Onsager's bound for 90 ions in an anisotropic harmonic trap

90 classical point ions move in three dimensions: 50 of kind A (charge q = 1), 20 of kind B (charge q = 2) and 20 of kind C (charge q = 13). A pair at distance r has the energy qq′/r, and the trap gives each particle q(x² + y² + 16z²)/2. Enclose the lowest energy E₀.

Bounds are rounded outwards (lower ones down, upper ones up), and the balanced spring constants down. Gaps come from the printed bounds.

Onsager's idea is to smear each charge over a ball of radius a. By Newton's theorem that can only lower the repulsions, and it adds the self-energy 3q²/(5a). The result is a charged fluid, whose energy is convex in its density, so it can't lie below the fluid's equilibrium.

The fluid. A uniform ellipsoid with charge Q = 350 cancels the trap if its semi-axes have the product 3Q/18 = 175/3 and its depolarizing factors are 1/18, 1/18 and 8/9. The semi-axes X, Y, Z = 9.08508, 9.08508, 0.70674 balance spring constants of 0.99999, 0.99999, 15.99999, just below the true ones, which keeps the bound valid. Its energy is 0.9Q² R_F(X², Y², Z²) = 110250 × 0.164827 ≈ 18172, with Carlson's elliptic integral.

Smearing also raises a particle's trap energy by (9/5)qa². The two costs are least at a³ = (1/6)q, when the ball has the fluid's density, and then total 0.9q²/a. The table uses the unrounded a.
kind | a | cost each | cost in all
A | 0.5503 | 1.63541 | 82
B | 0.6934 | 5.1921 | 104
C | 1.294 | 117.54347 | 2351
Subtracting 2537 gives E₀ ≥ 15635.

The best of 153 numerical descents gives 15635 ≤ E₀ ≤ 15859. Smearing adds 93.94 to each of its second moments Σqx², which the table compares with the fluid's.
axis | fluid's edge | farthest particle | fluid's moment | crystal's | smeared crystal's
x | 9.09 | 8.17 | 5778 | 5282 | 5376
y | 9.09 | 8.17 | 5778 | 5290 | 5384
z | 0.71 | 0.00 | 34.96 | 0 | 93.94

Overlapping balls account for under 0.1% of the gap (uncertified, from unrounded values): 25 AA pairs within 1.10, the closest at 0.82 (under 0.1%); 22 AB pairs within 1.24, the closest at 1.08 (under 0.1%); 7 AC pairs within 1.84, the closest at 1.67 (under 0.1%); 3 BB pairs within 1.39, the closest at 1.32 (under 0.1%); 2 BC pairs within 1.99, the closest at 1.94 (under 0.1%) and 2 CC pairs within 2.59, the closest at 2.57 (under 0.1%). The rest is the smeared crystal's energy above the fluid's. Relative to the correlation energy, 2313, by which the crystal undercuts the 18172 of the fluid, the gap is 9.7%. Other shapes, each at its best size, do no better:
smearing | lower bound | gap
hollow spheres | 15509 | 15%
Gaussian clouds | 15549 | 13%
balls of one radius, 1.187 | 15510 | 15%

By the virial theorem the trap holds a third of E₀, so in any ground state its energy is between 5211 and 5287.